One qubit and three modes with transverse, tilted and longitudinal coupling

With Pauli matrices X, Y, Z and untruncated oscillators a, b and c, in units of a's quantum,
H = Z + a†a + 1.5b†b + 0.5c†c + 0.6X(a + a†) + (0.5X + 0.25Z)(b + b†) + Z(c + c†).
Bound the ground energy E from below, by sums of squares and by constraints on the ground state's moments.

Bounds are rounded outwards (lower ones down, upper ones up). Gaps and percentages come from the printed numbers, unless stated otherwise.

H is real. A Ritz state with up to 16 quanta gives E ≤ −3.1026288, which is S ≈ 2.10 below the uncoupled level at −1.000. Dropping the squares A†A with A = 0.6X + a, 1.5A†A with A = (1/3)X + (1/6)Z + b and 0.5A†A with A = 2Z + c leaves −1541/600 + Z, so E ≥ −3.5684, a gap of 0.22 S.

Any other squares A†A may be dropped too, if what remains acts on the qubit alone. Letting A combine a, a†, b, b†, c, c† and qubit operators of the same symmetry gives −3.2789, closing 62% of that gap. Further terms in A, the best pair first, with the runners-up in brackets:
iYc and iYc†: −3.1175, 97% closed (in their place, the pair with Xc would reach about −3.1223 and that with iYa −3.1649).
Xc and Xc†: −3.1042, 99.7% closed (in their place, the pair with Za would reach about −3.1149 and that with Zb −3.1162).

Pruned and rounded, such a certificate is H = R + Σ Qᵢⱼvᵢ†vⱼ, with Q positive semidefinite and given by its lower triangle:
v = (X, iY, Z, a, a†, b, b†, iYc, iYc†),
Q = [2.529; −0.5, 0.492; 0.016, 0, 0.045; 0.337, −0.071, 0.005, 0.968; 0.263, −0.071, −0.005, 0, 0.032; 0.294, −0.05, 0.253, −0.023, −0.005, 1.481; 0.206, −0.05, −0.003, 0.005, 0.023, 0, 0.019; −0.94, −0.02, 0.014, −0.001, −0.096, −0.002, −0.077, 0.485; −0.06, 0.02, −0.014, −0.096, −0.001, −0.077, −0.002, 0, 0.015].
Expanding reproduces H's terms with oscillators, for example:
Xa: 0.337 + 0.263 = 0.6
Xb: 0.294 + 0.206 = 0.5
Zb: 0.253 − 0.003 = 0.25
Zc: 0.94 + 0.06 = 1
a†a: 0.968 + 0.032 = 1
b†b: 1.481 + 0.019 = 1.5
c†c: 0.485 + 0.015 = 0.5
c: −0.02 + 0.02 = 0
iYa: 0.071 − 0.071 = 0
Za: 0.005 − 0.005 = 0
What remains is R = −3.132, so E ≥ −3.132. This short version closes 94% of the first gap.

Allowing every A that is linear in the oscillators is the same as minimizing ⟨H⟩ over moments of degree 2 with all ⟨A†A⟩ ≥ 0, and gives −3.102726. An eigenstate also has ⟨[H, O]⟩ = 0, which that optimum violates. Of the most violated cases, these four gain most, with shares from unrounded bounds:
[H, Zc] = −1 − 0.5Zc − 1.2i(Yac + Ya†c) − i(Ybc + Yb†c) has the mean −0.0028. Imposed alone, it closes 8.9% of what is left.
[H, Xb] = −0.5 + 0.25iY − 1.5Xb + 2iYb + 0.5i(Yb² + Yb†b) + 2i(Ybc + Yc†b) has the mean 0.0059. Imposed alone, it closes 2.8% of what is left.
[H, iYb] = 0.25X − 0.5Z + 2Xb − 1.5iYb − 1.2(Zab + Za†b) + 0.5(Xb² + Xb†b) − Zb² − Zb†b + 2(Xbc + Xc†b) has the mean −0.0054. Imposed alone, it closes 1.9% of what is left.
[H, Xa] = −0.6 − Xa + 2iYa + 0.5i(Yab + Yb†a) + 2i(Yac + Yc†a) has the mean 0.0016. Imposed alone, it closes under 1% of what is left.
A ground state has ⟨O†[H, O]⟩ ≥ 0 as well, since O cannot lower its energy. The cases that limit the fourth moments are
O = a²: ⟨1.2Xa†²a + 2a†²a²⟩ ≤ 0.
O = ab: ⟨0.5Xa†b†a + 0.25Za†b†a + 0.6Xa†b†b + 2.5a†b†ab⟩ ≤ 0.
O = ac: ⟨Za†c†a + 0.6Xa†c†c + 1.5a†c†ac⟩ ≤ 0.
O = b²: ⟨Xb†²b + 0.5Zb†²b + 3b†²b²⟩ ≤ 0.
O = bc: ⟨Zb†c†b + 0.5Xb†c†c + 0.25Zb†c†c + 2b†c†bc⟩ ≤ 0.
O = c²: ⟨2Zc†²c + c†²c²⟩ ≤ 0.

In the table O runs over the products whose commutator fits the degree, and ⟨Oᵢ†[H, Oⱼ]⟩ is a positive matrix.
constraints | moments | lower bound | gap/S | time
degree 2: squares | 59 | −3.102726 | 4.6e-5 | 10 ms
and [H, O] | 59 | −3.102684 | 2.6e-5 | 10 ms
and O†[H, O] | 59 | −3.102684 | 2.6e-5 | 30 ms
degree 4: squares alone | 429 | −3.102726 | 4.6e-5 | 0.3 s
and O†[H, O] for O = a², ab, ac, b², bc, c² | 429 | −3.102640 | 5.3e-6 | 0.2 s
and [H, O] | 429 | −3.1026364 | 3.6e-6 | 0.4 s
and O†[H, O] | 429 | −3.1026341 | 2.5e-6 | 0.6 s
Squares of degree 4 alone gain nothing, as their quartic terms cannot cancel. The solver's residuals are bounded with the ground state's ‖aᵏψ‖ ≤ 0.6ᵏ, ‖bᵏψ‖ ≤ 0.5ᵏ and ‖cᵏψ‖ ≤ 2ᵏ, which follow from taking those powers for O. Maximizing ⟨H⟩ under the last row's constraints gives E ≤ −3.0980 with no trial state.

With ⟨H⟩ held below the Ritz bound, the sixth row encloses these moments of the equal mixture of ground states:
moment | first row's optimum (uncertified) | proved
⟨Z⟩ | −0.988 | [−0.9879, −0.9878]
⟨Xa⟩ | −0.063 | [−0.0629, −0.0628]
⟨Xb⟩ | −0.054 | [−0.0539, −0.0538]
⟨Zb⟩ | −0.173 | [−0.1734, −0.1733]
⟨Zc⟩ | −1.954 | [−1.9540, −1.9539]
⟨a²⟩ | 0.038 | [0.0376, 0.0378]
⟨a†a⟩ | 0.006 | [0.0060, 0.0061]
⟨b†b⟩ | 0.034 | [0.0341, 0.0342]
⟨c†c⟩ | 3.903 | [3.9034, 3.9036]